Lower bounds from spin-reflection positivity for a C₁₂H₁₂ non-Kekulé diradical with one square in the Hubbard model

The molecule is C₁₂H₁₂, with the SMILES [CH2]C(=C)C([CH2])=CC=CC1=CC=C1. Its 12 carbons, numbered in that order, have one π orbital each, and the 12 bonds are 1–2–3, 4–5, 6–7–…–12, 2–4, 4–6 and 9–12. The Hamiltonian is H = −t Σ hᵢⱼ + U Σ nᵢ↑nᵢ↓, where hᵢⱼ = Σσ (c†ᵢσ cⱼσ + h.c.) hops along a bond. Here t = 1 and U = 4, so energies are in units of t.

E(M) is the lowest energy of this finite lattice model with 12 π electrons and Sᶻ = M, that is, with total spin at least M. We certify these energies and the spin gap.

Bounds are rounded outwards (lower ones down, upper ones up), unless marked ≈. Differences and percentages come from the printed numbers, and errors marked < are rounded up.

Atoms 1, 3, 4, 7, 9 and 11 form one sublattice, against six in the other, and we start from half the difference, M = 0. Exchange particles and holes for the down spins, with a sign on one sublattice. A state becomes a 924×924 matrix W, indexed by the occupations a of six up electrons and b of six down holes. H acts as L(W) = TW + WT + D∘W, where T is the spinless hopping, ∘ multiplies entries, and D(a, b) = 24 − 4a·b. The cross term is minus a Gram matrix.

Replacing a Hermitian W by |W| can't raise that term and changes no other, so some lowest state has W₀ ⪰ 0 (Lieb). If W ≻ 0 and L(W) ⪰ eW, then E(0) tr(W₀W) = tr(W₀L(W)) ≥ e tr(W₀W). This matrix form of Barta's bound needs only 924×924 factorizations for 853,776 amplitudes. The Hückel levels are ±2.2091, ±2.0455, ±1.4142, ±0.9033, ±0.3465 and 0 (twice). W = 1 has L(W) = 2T, so the lowest six give e ≈ 2×(−6.9186) = −13.8372. The best determinant found gives −5.44053 and a converged Lanczos vector −6.45834. Errors below are measured from the latter, as shares of the correlation energy between the two, 1.01781.

The matrix exp(−βT) is a projected spin-density-wave state, and multiplying its entries by exp(−gD), a Gutzwiller factor, keeps it positive. With tr W² = 1 and δ = 10⁻⁷ added to the diagonal, the largest e and the Rayleigh quotient bracket E(0) (a dash is below −100):

β | g = 0 | g = 0.05 | g = 0.1 | g = 0.2 | g = 0.3
0.3 | [−8.4, −5.0] | [−9.0, −4.5] | [−9.7, −4.0] | [−10.8, −2.9] | [−11.7, −2.1]
0.5 | [−21, −5.71] | [−7.8, −5.68] | [−8.1, −5.3] | [−9.4, −4.3] | [−10.6, −3.2]
0.7 | [−60, −5.50] | [−18, −5.94] | [−7.41, −5.97] | [−8.5, −5.2] | [−9.8, −4.0]
1.5 | [–, −3.9] | [−50, −5.1] | [−19, −5.94] | [−8.5, −6.19] | [−8.8, −5.3]
3 | [–, −3.1] | [−67, −4.4] | [−31, −5.4] | [−15.2, −6.10] | [−12.0, −5.50]
10 | [–, −2.8] | [−87, −4.2] | [−48, −5.1] | [−29, −5.91] | [−25, −5.4]

The best lower bound here, at β = 0.7 and g = 0.1, errs by 94%, and the best upper bound, at β = 1.5 and g = 0.2, by 26%. Lanczos vectors grown from W = 1 needn't be positive, so δ is tuned for their lower bounds.

steps | least eigenvalue of W | δ | E(0) ≥ | error | E(0) ≤ | error
4 | −0.01 | 0.03 | −8.48 | 199% | −5.559 | 88%
8 | −0.007 | 0.03 | −8.32 | 183% | −6.307 | 15%
12 | −0.004 | 0.1 | −10.32 | 379% | −6.422 | 3.6%
16 | −0.002 | 0.03 | −10.16 | 364% | −6.4492 | 0.90%
24 | −8×10⁻⁵ | 0.001 | −8.10 | 161% | −6.45814 | 0.020%
32 | −4×10⁻⁶ | 10⁻⁴ | −6.78 | 32% | −6.45834 | <0.0010%

After 108 Lanczos steps, W's eigenvalues begin 0.474, 0.474, 0.212, 0.212 and 0.196, and two of the 924 are below 10⁻⁷. With δ = 10⁻⁹ it proves −6.45836 ≤ E(0) ≤ −6.45834, in 13 s. Other sectors go the same way.

M | size of W | free electrons | E(M) ≥ | E(M) ≤ | E(M) − E(M − 1)
0 | 924 | −13.8372 | −6.4584 | −6.4583 | –
1 | 792 | −13.8372 | −6.4310 | −6.4309 | [0.0273, 0.0275]
2 | 495 | −13.1442 | −6.0084 | −6.0083 | [0.4225, 0.4227]
3 | 220 | −11.3376 | −5.2064 | −5.2063 | [0.8019, 0.8021]
4 | 66 | −8.5092 | −3.9301 | −3.9300 | [1.2762, 1.2764]
5 | 12 | −4.4182 | −2.0170 | −2.0169 | [1.9130, 1.9132]
6 | 1 | 0.0000 | 0.0000 | 0.0000 | [2.0169, 2.0170]

So the ground state is a singlet, and the lowest state of higher spin is 0.0273 to 0.0275 above it, against 0.0000 for free electrons.